Two-electron density-matrix bounds for cyclopropanone (C₃H₄O), (10e, 9o)

The model geometry is C2v, with these bond lengths in Å: C1–O 1.19; C1–C2, C1–C3 1.46; C2–C3 1.54; C2–H1, C2–H2, C3–H3, C3–H4 1.08. Angle: H1–C2–C3 118°. Dihedrals: C1–C2–C3–H3 −108°, O–C1–C2–C3 180°. H is the Coulomb Hamiltonian of 10 electrons in the 9 natural orbitals of a ¹A₁ CASSCF/cc-pVDZ solution, with 10 inner orbitals (5 a₁, 1 a₂, 1 b₁, 3 b₂) kept full. This finite model is defined by its integrals in double precision, and its lower bounds say nothing about the continuum.

Orbitals (C2v labels; main atomic weights):
1 (a₁): on O; O 2s 83%
2 (a₁): σ(C1–C2, C1–C3); C2/C3 2p 49%, C1 2s 34%
3 (a₁): σ(C1–O); O 2p 62%, C1 2p 25%
4 (b₂): σ(C1–C2, C1–C3); C1 2p 48%, C2/C3 2p 43%
5 (b₁): π(C1–O); O 2p 64%, C1 2p 35%
6 (b₁): π*(C1–O); C1 2p 60%, O 2p 34%
7 (a₁): σ*(C–O, C–C); C1 2s 51%, O 2p 16%
8 (b₂): σ*(C1–C2, C1–C3); C1 2p 41%, C2/C3 2p 38%
9 (a₁): σ*(C–O, C–C); C1 2p 45%, C2/C3 2p 19%, C2/C3 2s 11%

The determinant Φ with occupations |222220000⟩ lies at −190.7376 hartree. E is H's lowest singlet eigenvalue, in millihartree (mEh) from there, and −E will be called the correlation energy. How closely does each positivity condition bound E, and what does it forbid?

Energy bounds are rounded outwards (lower ones down, upper ones up). The gaps and percentages that follow come from the printed numbers, and are rounded down where marked ≥.

⟨H⟩ is linear in the one- and two-electron density matrices (the moments), so its minimum under conditions that every state obeys is a lower bound, here certified in interval arithmetic. The minimizing moments are called the optimum. With annihilators a, occupations n = a†a and their total N, ⟨B†B⟩ ≥ 0 for any linear combination B of monomials aa (D), a†a† (Q) or a†a (G). For aaa (T1) or a†aa (T2), the three-electron terms cancel in ⟨B†B + BB†⟩ ≥ 0. The moments are spin-invariant, and obey the sum rules ⟨X(N − 10)⟩ = ⟨XS_z⟩ = 0 for X = 1 or a†a. So the 10 electrons form 15 singlet and 30 triplet pairs, and the 8 holes 10 and 18. The 570 distinct moments fill blocks of these sizes.
operators | A₁ | A₂ | B₁ | B₂
D, Q, spin 0 | 21 | 4 | 10 | 10
D, Q, spin 1 | 12 | 4 | 10 | 10
G, spin 0 | 33 | 8 | 20 | 20
G, spin 1 | 33 | 8 | 20 | 20
T1, spin 1/2 | 80 | 40 | 60 | 60
T1, spin 3/2 | 20 | 20 | 22 | 22
T2, spin 1/2 | 245 | 120 | 182 | 182
T2, spin 3/2 | 100 | 60 | 82 | 82

H couples Φ by V = 183 mEh to a function with occupations |222202000⟩ that lies Δ = 967 above it, so those two alone reach about Δ/2 − √(V² + Δ²/4) = −33. Full CI (1,436 ¹A₁ functions) gives a state Ψ with the leading weights |222220000⟩ 0.939, |222202000⟩ 0.023, |221211100⟩ 0.0082, |222020020⟩ 0.0051, |212120110⟩ 0.0048, |212120011⟩ 0.0027 and occupations 1.998, 1.983, 1.979, 1.976, 1.939, 0.063, 0.026, 0.022, 0.014. Ψ proves E ≤ −116.463 and is numerically exact, so a lower bound's gap to that is its own slack. Among cheaper upper bounds, CISD (78 functions) gives −111.0, CISDT (298 functions) gives −111.7 and CISDTQ (751 functions) gives −116.349.

In the ladder, Pauli caps each spin orbital at one electron. An eigenvalue is the least value of a condition's mean square over B with coefficients of norm 1, and the last column has those below −10⁻⁵ of the next two conditions, at each optimum.
conditions | E ≥ | gap | gap over −E | seconds | eigenvalues
D | −9520 | 9403.537 | 8074% | 0.2 | Q −3.9, G −20
D+Pauli | −6404 | 6287.537 | 5399% | 0.2 | Q −1.0, G −6.9
DQ | −532 | 415.537 | 357% | 0.3 | G −1.2, T1 −0.18
DG | −140.5 | 24.037 | 21% | 0.4 | Q −0.037, T1 −0.034
DQG | −130.86 | 14.397 | 12% | 0.5 | T1 −0.0065, T2 −0.010
DQG+T1 | −121.50 | 5.037 | 4.3% | 1.1 | T2 −0.0025
DQG+T2 | −116.845 | 0.382 | 0.33% | 4.5 | –
DQG+T1+T2 | −116.845 | 0.382 | 0.33% | 5.3 | –

D alone lets orbital 2 [σ(C1–C2, C1–C3)] hold 4.69 electrons, and Pauli closes 33% of the D gap.

The D+Pauli optimum violates Q, for example on orbital 4 [σ(C1–C2, C1–C3)]. For B = a†₄↑a†₄↓, B†B = (1−n₄↑)(1−n₄↓) = 1 − n₄↑ − n₄↓ + n₄↑n₄↓ has the mean 0.007 in Ψ, but −0.991 in that optimum. In all, Q closes 93% of the D+Pauli gap. Imposing this inequality alone gives E ≥ −6086, or 5.4% of the gain from Q.

The DQ optimum violates G, for example on orbitals 4 [σ(C1–C2, C1–C3)], 5 [π(C1–O)], 6 [π*(C1–O)] and 8 [σ*(C1–C2, C1–C3)]. Take B₁ = a†₈↓a₄↓, B₂ = a†₆↑a₅↑ and B₃ = a†₄↑a₈↑.
rounded mean of | Ψ | DQ
B₁†B₁ = n₄↓(1−n₈↓) = n₄↓ − n₄↓n₈↓ | 0.986 | 0.937
B₂†B₂ = n₅↑(1−n₆↑) = n₅↑ − n₅↑n₆↑ | 0.967 | 0.911
B₃†B₃ = (1−n₄↑)n₈↑ = n₈↑ − n₄↑n₈↑ | 0.009 | 0.063
B₁†B₂ = a†₄↓a₈↓a†₆↑a₅↑ = −a†₄↓a†₆↑a₈↓a₅↑ | −0.001 | 0.001
B₁†B₃ = a†₄↓a₈↓a†₄↑a₈↑ = a†₄↑a†₄↓a₈↓a₈↑ | −0.073 | −0.278
B₂†B₃ = a†₅↑a₆↑a†₄↑a₈↑ = −a†₄↑a†₅↑a₈↑a₆↑ | 0.003 | 0.235
For B = B₁ − B₂ + 3B₃, the last column gives ⟨B†B⟩ = 0.937 + 0.911 + 9×0.063 − 2×0.001 − 6×0.278 − 6×0.235 = −0.665, against 1.580 in Ψ. In all, G closes 97% of the DQ gap. Imposing this 3×3 block alone gives E ≥ −524, or 2.0% of the gain from G. All of G on these 4 orbitals gives E ≥ −502, or 7.5% of that gain.

The DG optimum violates Q, for example on orbitals 4 [σ(C1–C2, C1–C3)], 5 [π(C1–O)] and 6 [π*(C1–O)]. Take B₁ = a†₆↑a†₆↓, B₂ = a†₅↑a†₅↓ and B₃ = a†₄↑a†₄↓.
rounded mean of | Ψ | DG
B₁†B₁ = (1−n₆↑)(1−n₆↓) = 1 − n₆↑ − n₆↓ + n₆↑n₆↓ | 0.962 | 0.956
B₂†B₂ = (1−n₅↑)(1−n₅↓) = 1 − n₅↑ − n₅↓ + n₅↑n₅↓ | 0.024 | 0.026
B₃†B₃ = (1−n₄↑)(1−n₄↓) = 1 − n₄↑ − n₄↓ + n₄↑n₄↓ | 0.007 | 0.004
B₁†B₂ = a₆↓a₆↑a†₅↑a†₅↓ = a†₅↑a†₅↓a₆↓a₆↑ | −0.149 | −0.162
B₁†B₃ = a₆↓a₆↑a†₄↑a†₄↓ = a†₄↑a†₄↓a₆↓a₆↑ | −0.005 | −0.026
B₂†B₃ = a₅↓a₅↑a†₄↑a†₄↓ = a†₄↑a†₄↓a₅↓a₅↑ | 0.001 | −0.013
For B = B₁ + 4B₂ + 4B₃, the last column gives ⟨B†B⟩ = 0.956 + 16×0.026 + 16×0.004 − 8×0.162 − 8×0.026 − 32×0.013 = −0.484, against 0.258 in Ψ. In all, Q closes 40% of the DG gap. Imposing this 3×3 block alone gains next to nothing. All of Q on these 3 orbitals gains next to nothing.

The DQG optimum violates T1, for example on orbitals 2 [σ(C1–C2, C1–C3)], 3 [σ(C1–O)], 5 [π(C1–O)], 6 [π*(C1–O)], 7 [σ*(C–O, C–C)] and 8 [σ*(C1–C2, C1–C3)]. Take B₁ = a₈↓a₇↑a₅↑, B₂ = a₈↓a₆↑a₃↑ and B₃ = a₈↓a₆↑a₂↑ (braces are anticommutators).
rounded mean of | Ψ | DQG
{B₁†, B₁} = n₅↑n₇↑n₈↓ + (1−n₅↑)(1−n₇↑)(1−n₈↓) = 1 − n₅↑ − n₇↑ − n₈↓ + n₅↑n₇↑ + n₅↑n₈↓ + n₇↑n₈↓ | 0.0297 | 0.0332
{B₂†, B₂} = n₃↑n₆↑n₈↓ + (1−n₃↑)(1−n₆↑)(1−n₈↓) | 0.0080 | 0.0063
{B₃†, B₃} = n₂↑n₆↑n₈↓ + (1−n₂↑)(1−n₆↑)(1−n₈↓) | 0.0048 | 0.0003
{B₁†, B₂} = [n₈↓ + (1−n₈↓)]a†₅↑a†₇↑a₆↑a₃↑ = a†₅↑a†₇↑a₆↑a₃↑ | −0.0106 | −0.0126
{B₁†, B₃} = [n₈↓ + (1−n₈↓)]a†₅↑a†₇↑a₆↑a₂↑ = a†₅↑a†₇↑a₆↑a₂↑ | −0.0046 | −0.0057
{B₂†, B₃} = [n₆↑n₈↓ − (1−n₆↑)(1−n₈↓)]a†₃↑a₂↑ = −(1 − n₆↑ − n₈↓)a†₃↑a₂↑ | 0.0002 | −0.0015
For B = B₁ + B₂ + 2B₃, the last column gives ⟨B†B + BB†⟩ = 0.0332 + 0.0063 + 4×0.0003 − 2×0.0126 − 4×0.0057 − 4×0.0015 = −0.0133, against 0.0181 in Ψ. In all, T1 closes 65% of the DQG gap. Imposing this 3×3 block alone gives E ≥ −130.77, or 1.0% of the gain from T1. All of T1 on these 6 orbitals gives E ≥ −129.86, or 11% of that gain.

The DQG optimum violates T2, for example on orbitals 2, 4 [σ(C1–C2, C1–C3)] and 8 [σ*(C1–C2, C1–C3)]. Take B₁ = a†₈↓a₈↑a₄↑ and B₂ = a†₂↓a₄↑a₂↑.
rounded mean of | Ψ | DQG
{B₁†, B₁} = n₄↑n₈↑(1−n₈↓) + (1−n₄↑)(1−n₈↑)n₈↓ = n₈↓ + n₄↑n₈↑ − n₄↑n₈↓ − n₈↑n₈↓ | 0.0027 | 0.0016
{B₂†, B₂} = n₂↑(1−n₂↓)n₄↑ + (1−n₂↑)n₂↓(1−n₄↑) | 0.0019 | −0.0003
{B₁†, B₂} = −[n₄↑ + (1−n₄↑)]a†₂↓a†₈↑a₈↓a₂↑ = −a†₂↓a†₈↑a₈↓a₂↑ | −0.0011 | −0.0019
The last column's −0.0003 for B₂ is already impossible, and the cross term makes it worse. For B = B₁ + B₂, ⟨B†B + BB†⟩ = 0.0016 − 0.0003 − 2×0.0019 = −0.0025, against 0.0024 in Ψ. In all, T2 closes 97% of the DQG gap. Imposing this 2×2 block alone gives E ≥ −130.76, or 0.7% of the gain from T2. All of T2 on these 3 orbitals gives E ≥ −130.68, or 1.3% of that gain.

The DQG+T1 optimum violates T2, for example on orbitals 1 [on O] and 6 [π*(C1–O)]. For B = a†₁↓a₆↑a₁↑, {B†, B} = n₁↑(1−n₁↓)n₆↑ + (1−n₁↑)n₁↓(1−n₆↑) = n₁↓ − n₁↑n₁↓ + n₁↑n₆↑ − n₁↓n₆↑ has the mean 0.00019 in Ψ, but −0.00011 in that optimum. In all, T2 closes 92% of the DQG+T1 gap. Imposing this inequality alone gives E ≥ −121.47, or 0.6% of the gain from T2. All of T2 on these 2 orbitals gives E ≥ −121.47, or 0.6% of that gain.

The optima's moments, here and above, are uncertified. In this selection, n with no arrow counts both spins, and S is an orbital's spin.
rounded mean of | Ψ | DQG+T1+T2 | DQG+T1 | DQG | DQ
n₁ | 1.998 | 1.998 | 1.997 | 1.997 | 1.955
n₂ | 1.983 | 1.983 | 1.983 | 1.978 | 1.878
n₃ | 1.979 | 1.979 | 1.977 | 1.977 | 1.862
n₄ | 1.976 | 1.976 | 1.972 | 1.972 | 1.874
n₅ | 1.939 | 1.939 | 1.937 | 1.932 | 1.851
n₆ | 0.063 | 0.063 | 0.068 | 0.071 | 0.179
n₇ | 0.026 | 0.026 | 0.029 | 0.029 | 0.151
n₈ | 0.022 | 0.022 | 0.023 | 0.027 | 0.126
n₉ | 0.014 | 0.014 | 0.014 | 0.017 | 0.125
a†₆↑a†₆↓a₅↓a₅↑ | −0.149 | −0.149 | −0.151 | −0.154 | −0.304
a†₈↑a†₈↓a₄↓a₄↑ | −0.073 | −0.073 | −0.075 | −0.079 | −0.278
a†₇↑a†₇↓a₃↓a₃↑ | −0.044 | −0.044 | −0.044 | −0.046 | −0.124
S₅·S₆ | −0.007 | −0.007 | −0.007 | −0.006 | −0.002
S₃·S₇ | −0.005 | −0.005 | −0.006 | −0.006 | −0.013

So −116.845 ≤ E ≤ −116.463. CISD provably holds at least 111.0/130.86 ≥ 84.8% of the correlation energy by DQG, and 111.0/116.845 ≥ 94.9% by DQG+T1+T2.